Bounds on the charge dispersion of a superconducting island with Josephson energy −20 cos φ + 6 cos 4φ − 2 cos 6φ

A superconducting island has H = 4(n − g)² + V in units of its charging energy e²/2C, with V = −20 cos φ + 6 cos 4φ − 2 cos 6φ. The phase φ has period 2π, and n = −i d/dφ counts Cooper pairs, with no cut-off. The offset charge is g. Bound the charge dispersion, Δ, which is the ground energy at g = ½ minus that at g = 0.

Bounds, including derived ones, are rounded outwards (lower ones down, upper ones up). The relative width of Δ's interval comes from the printed numbers.

Gauging g away makes ψ periodic at g = 0 and antiperiodic at g = ½. Let E₀ be the lowest periodic level, and E₊ and E₋ the lowest even and odd antiperiodic ones, so that Δ = min(E₊, E₋) − E₀. In z = cos φ, V = −64z⁶ + 144z⁴ − 84z² − 20z + 8. Each of these states has the sign of a known function G, so μₜ = ∫zᵗ Gψ dφ are moments of a positive measure (Handy and Bessis). Write (H − E)Gh = GR, with primes for d/dz. Then ∫GRψ = 0 for h = zᵗ is their recursion, and their Hankel minors are nonnegative.
For E₀, with G = 1 and μ₀ = 1:
  R = (4z² − 4)h″ + 4zh′ + (−64z⁶ + 144z⁴ − 84z² − 20z + 8 − E)h
  −64μₜ₊₆ + 144μₜ₊₄ − 84μₜ₊₂ − 20μₜ₊₁ + [4(t² + 2) − E]μₜ − 4t(t − 1)μₜ₋₂ = 0
  μ₆ = (8 − E − 20μ₁ − 84μ₂ + 144μ₄)/64
  μ₇ = (12μ₁ − Eμ₁ − 20μ₂ − 84μ₃ + 144μ₅)/64
  μ₈ = (40 − 9E − 180μ₁ − 660μ₂ − 4Eμ₂ − 80μ₃ + 960μ₄)/256
  μ₄μ₆ − μ₅² = (8μ₄ − Eμ₄ − 20μ₁μ₄ − 84μ₂μ₄ + 144μ₄² − 64μ₅²)/64 ≥ 0
For E₊, with G = cos(φ/2) and μ₀ = 1:
  R = (4z² − 4)h″ + (8z − 4)h′ + (−64z⁶ + 144z⁴ − 84z² − 20z + 9 − E)h
  −64μₜ₊₆ + 144μₜ₊₄ − 84μₜ₊₂ − 20μₜ₊₁ + [(4t² + 4t + 9) − E]μₜ − 4tμₜ₋₁ − 4t(t − 1)μₜ₋₂ = 0
  μ₆ = (9 − E − 20μ₁ − 84μ₂ + 144μ₄)/64
  μ₇ = (−4 + 17μ₁ − Eμ₁ − 20μ₂ − 84μ₃ + 144μ₅)/64
  μ₈ = (49 − 9E − 212μ₁ − 624μ₂ − 4Eμ₂ − 80μ₃ + 960μ₄)/256
  μ₄μ₆ − μ₅² = (9μ₄ − Eμ₄ − 20μ₁μ₄ − 84μ₂μ₄ + 144μ₄² − 64μ₅²)/64 ≥ 0
For E₋, with G = sin(φ/2) and μ₀ = 1:
  R = (4z² − 4)h″ + (8z + 4)h′ + (−64z⁶ + 144z⁴ − 84z² − 20z + 9 − E)h
  −64μₜ₊₆ + 144μₜ₊₄ − 84μₜ₊₂ − 20μₜ₊₁ + [(4t² + 4t + 9) − E]μₜ + 4tμₜ₋₁ − 4t(t − 1)μₜ₋₂ = 0
  μ₆ = (9 − E − 20μ₁ − 84μ₂ + 144μ₄)/64
  μ₇ = (4 + 17μ₁ − Eμ₁ − 20μ₂ − 84μ₃ + 144μ₅)/64
  μ₈ = (49 − 9E − 148μ₁ − 624μ₂ − 4Eμ₂ − 80μ₃ + 960μ₄)/256
  μ₄μ₆ − μ₅² = (9μ₄ − Eμ₄ − 20μ₁μ₄ − 84μ₂μ₄ + 144μ₄² − 64μ₅²)/64 ≥ 0

An h with R > 0 contradicts this, and so excludes E. For G = 1 and E = −12,
  h = z⁴ − 3z² − 3z − 0.3
  h′ = 4z³ − 6z − 3
  h″ = 12z² − 6
  R = −64z¹⁰ + 336z⁸ + 192z⁷ − 496.8z⁶ − 452z⁵ + 292.8z⁴ + 312z³ − 70.8z² − 66z + 18
R is positive for −1 < z < 1, with minimum 0.61 at z ≈ 0.976. Here h changes sign at z ≈ −0.113. Kept only where h < 0, so that hR < 0, the test function is a trial state of energy below E, so E₀ < −12.
For G = cos(φ/2) and E = −15,
  h = −z⁴ − 3z³ + 5.5z² + 2.1z + 2.34
  h′ = −4z³ − 9z² + 11z + 2.1
  h″ = −12z² − 18z + 11
  R = 64z¹⁰ + 192z⁹ − 496z⁸ − 566.4z⁷ + 726.24z⁶ + 574.4z⁵ − 169.04z⁴ − 486.4z³ + 109.44z² + 48.4z + 3.76
R is positive for −1 < z < 1, with minimum 0.072 at z ≈ 0.684. As h > 0 too, the local energy E + R/h exceeds E, and E₊ > −15 (Barta).
The table has the best bounds found as more moments are used, each with an exactly checked h. Diagonalization guides the search for E.

moments up to | E₀ | E₊ | E₋ | Δ | seconds
z⁶ | [−20.2, 24.2] | [−19.2, 25.2] | [−19.2, 25.1] | ≤ 45.3 | 0.09
z⁸ | [−18.4, −10.7] | [−18.3, −10.7] | [−9.0, 6.0] | ≤ 7.7 | 0.1
z¹⁰ | [−14.9, −12.6] | [−14.9, −12.8] | [−6.8, 0.1] | ≤ 2.1 | 0.1
z¹² | [−14.4, −13.1] | [−14.11, −13.40] | [−5.4, −3.5] | ≤ 1 | 0.1
z¹⁶ | [−13.822, −13.802] | [−13.8154, −13.8075] | [−4.264, −4.198] | ≤ 0.0145 | 0.2
z²⁰ | [−13.81184, −13.81162] | [−13.81133, −13.81111] | [−4.2345, −4.23337] | [0.00029, 0.00073] | 0.3
z²⁴ | [−13.8117335, −13.8117259] | [−13.8112226, −13.8112177] | [−4.2338756, −4.2338714] | [0.0005033, 0.0005158] | 0.5
z²⁸ | [−13.811729741, −13.811729671] | [−13.811220224, −13.811220199] | [−4.233873381, −4.23387328] | [0.000509447, 0.000509542] | 0.8

The last interval for Δ has a width of 1.9×10⁻⁴ times its midpoint. At g = ½ the ground state is even about φ = 0 in this gauge, and the first excitation energy lies in [9.577346818, 9.577346944].

The same method gives Δ as the capacitance is scaled, with V and the unit of energy kept. The factor 3 was not tried, as diagonalization gives too small a Δ there.

factor | Δ
0.5 | [0.0207800, 0.0207836]
1 | [0.000509447, 0.000509542]
2 | [0.0000033143, 0.0000033171]